Counting the bound states of the well e^(−r) − e^(−4r)

In the continuum in three dimensions, H = −∇² + V(r) (ħ = 1, mass ½), with V(r) = −100(e^(−r) − e^(−4r)). For E = 0, −9 and −20, limit the number N(ℓ) of levels below E with angular momentum ℓ, and the total Σ(2ℓ + 1)N(ℓ).

Limits and their constants are rounded outwards to the digits shown (lower ones down, upper ones up), before being turned into whole counts. The tables' limits and the percentages come from the printed numbers.

In t = ln r, N(ℓ) counts the levels of −d²/dt² − q below −λ², where λ = ℓ + ½ and q = r²(E − V). At E = 0, q = 100r²(1 − e^(−3r))e^(−r), which peaks at r ≈ 2.0. As q ≤ 54.01 ≤ 7.5², only ℓ ≤ 6 can count (Hardy). Each nodal interval needs its own share of ∫q₊^p dt, where q₊ = max(q, 0) (Bargmann for p = 1, otherwise Glaser–Martin–Grosse–Thirring):
∫q₊ dt = 375/4 = 93.75, times 1/2, gives N ≤ 46.88/λ
∫q₊² dt = 457299/128 ≈ 3572.6, times 3/16, gives N ≤ 669.9/λ³
∫q₊⁴ dt ≈ 7368600, times 945/8192, gives N ≤ 850100/λ⁷
Solvable wells in t, with y ∝ r^b, give both limits. Pöschl and Teller's c + Ay/(1 + y)² has ⌈(√(A + b²/4) − 2√(λ² − c))/b − ½⌉ levels. A negative count means none. Interval arithmetic proves:
(a) Aimed at ℓ = 4, y = (r/1.9)^(5/4) allows q ≥ −68.45 + 480y/(1 + y)², so N ≥ ⌈17.034 − 8√(λ² + 68.45)/5⌉.
(b) Aimed at ℓ = 0, y = (r/1.7)² allows q ≥ −7.14 + 220y/(1 + y)², so N ≥ ⌈6.933 − √(λ² + 7.14)⌉.
(c) Aimed at ℓ = 4, y = (r/1.9)^(5/2) allows q ≤ 6.91 + 208y/(1 + y)², so N ≤ ⌈5.291 − 4√(λ² − 6.91)/5⌉ for λ² > 6.91.
(d) Aimed at ℓ = 0, y = (r/1.7)^(5/2) allows q ≤ 0.03 + 312y/(1 + y)², so N ≤ ⌈6.584 − 4√(λ² − 0.03)/5⌉.
The table has the three integral limits that depend on λ, which are to be rounded down, and the lettered ones, which are to be rounded up. Then come the range that all the limits prove, and the true N from a validated node count.
ℓ | p=1 | p=2 | p=4 | (a) | (b) | (c) | (d) | proved | N
0 | 93.8 | 5360 | 109000000 | 3.77 | 4.21 | none | 6.21 | 5–7 | 6
1 | 31.3 | 199 | 49800 | 3.58 | 3.86 | none | 5.40 | 4–6 | 5
2 | 18.8 | 42.9 | 1400 | 3.20 | 3.27 | none | 4.59 | 4–5 | 4
3 | 13.4 | 15.7 | 133 | 2.66 | 2.52 | 3.45 | 3.79 | 3–4 | 3
4 | 10.5 | 7.36 | 22.8 | 1.96 | 1.69 | 2.37 | 2.99 | 2–3 | 3
5 | 8.53 | 4.03 | 5.59 | 1.13 | 0.81 | 1.43 | 2.19 | 2 | 2
6 | 7.22 | 2.44 | 1.74 | 0.19 | −0.10 | 0.54 | 1.39 | 1 | 1
The total, 124, is bracketed by 5 + 12 + 20 + 21 + 18 + 22 + 13 = 111 and 7 + 18 + 25 + 28 + 27 + 22 + 13 = 140. For ℓ ≤ 6, Bargmann alone allows 636, and all the integrals 487. Numerically, as λ rises from ½, N drops at λ ≈ 0.712, 2.195, 3.486, 4.671, 5.785 and 6.846. These have Σλ ≈ 23.695 and Σλ³ ≈ 669.67, which are 51% and 99.97% of their Lieb–Thirring limits, 46.88 and 669.9.

At E = −9, q = r²(−9 + 100e^(−r) − 100e^(−4r)), which peaks at r ≈ 1.4 and vanishes at 0.0325 and 2.41. As q ≤ 30.03 ≤ 5.5², only ℓ ≤ 4 can count. The integrals are about 36.9925, 793.38 and 510280, so N ≤ 18.497/λ, 148.8/λ³ and 58870/λ⁷.
Morse's c + A(2y − y²) has ⌈(√A − √(λ² − c))/|b| − ½⌉ levels.
(a) Aimed at ℓ = 3, y = (r/1.4)^(5/4) allows q ≥ −8.7 + 38(2y − y²), so N ≥ ⌈4.431 − 4√(λ² + 8.7)/5⌉.
(b) Aimed at ℓ = 0, y = (r/1.4)^(3/2) allows q ≥ −3.26 + 33(2y − y²), so N ≥ ⌈3.329 − 2√(λ² + 3.26)/3⌉.
(c) Aimed at ℓ = 3, y = (r/1.3)³ allows q ≤ 4.85 + 104y/(1 + y)², so N ≤ ⌈2.936 − 2√(λ² − 4.85)/3⌉ for λ² > 4.85.
(d) Aimed at ℓ = 0, y = (r/1.1)³ allows q ≤ 0.19 + 160y/(1 + y)², so N ≤ ⌈3.746 − 2√(λ² − 0.19)/3⌉.
ℓ | p=1 | p=2 | p=4 | (a) | (b) | (c) | (d) | proved | N
0 | 36.994 | 1200 | 7540000 | 2.03 | 2.08 | none | 3.59 | 3–4 | 3
1 | 12.4 | 44.1 | 3450 | 1.78 | 1.76 | none | 2.79 | 2–3 | 2
2 | 7.40 | 9.53 | 96.5 | 1.33 | 1.27 | 2.15 | 2.11 | 2–3 | 2
3 | 5.29 | 3.48 | 9.15 | 0.76 | 0.70 | 1.13 | 1.44 | 1–2 | 1
4 | 4.12 | 1.64 | 1.58 | 0.12 | 0.09 | 0.32 | 0.77 | 1 | 1
The total, 35, is bracketed by 3 + 6 + 10 + 7 + 9 = 35 and 4 + 9 + 15 + 14 + 9 = 51.

At E = −20, q = 20r²(−1 + 5e^(−r) − 5e^(−4r)), which peaks at r ≈ 1.0 and vanishes at 0.0815 and 1.60. As q ≤ 14.96 ≤ 4.5², only ℓ ≤ 3 can count. The integrals are about 15.754, 167.76 and 26663, so N ≤ 7.877/λ, 31.46/λ³ and 3076/λ⁷.
(a) Aimed at ℓ = 2, y = r^(5/4) allows q ≥ −9.38 + 24(2y − y²), so N ≥ ⌈3.419 − 4√(λ² + 9.38)/5⌉.
(b) Aimed at ℓ = 0, y = r^(3/2) allows q ≥ −3.23 + 17(2y − y²), so N ≥ ⌈2.248 − 2√(λ² + 3.23)/3⌉.
(c) Aimed at ℓ = 2, y = (r/0.95)⁴ allows q ≤ 3.71 + 48y/(1 + y)², so N ≤ ⌈1.303 − √(λ² − 3.71)/2⌉ for λ² > 3.71.
(d) Aimed at ℓ = 0, y = (r/0.9)³ allows q ≤ 0.09 + 64y/(1 + y)², so N ≤ ⌈2.214 − 2√(λ² − 0.09)/3⌉.
ℓ | p=1 | p=2 | p=4 | (a) | (b) | (c) | (d) | proved | N
0 | 15.8 | 252 | 394000 | 0.93 | 1.004 | none | 1.95 | 2 | 2
1 | 5.26 | 9.33 | 181 | 0.69 | 0.68 | none | 1.24 | 1–2 | 1
2 | 3.16 | 2.02 | 5.04 | 0.25 | 0.19 | 0.51 | 0.56 | 1 | 1
3 | 2.26 | 0.74 | 0.48 | −0.31 | −0.38 | −0.15 | −0.11 | 0 | 0
The total, 10, is bracketed by 2 + 3 + 5 = 10 and 2 + 6 + 5 = 13.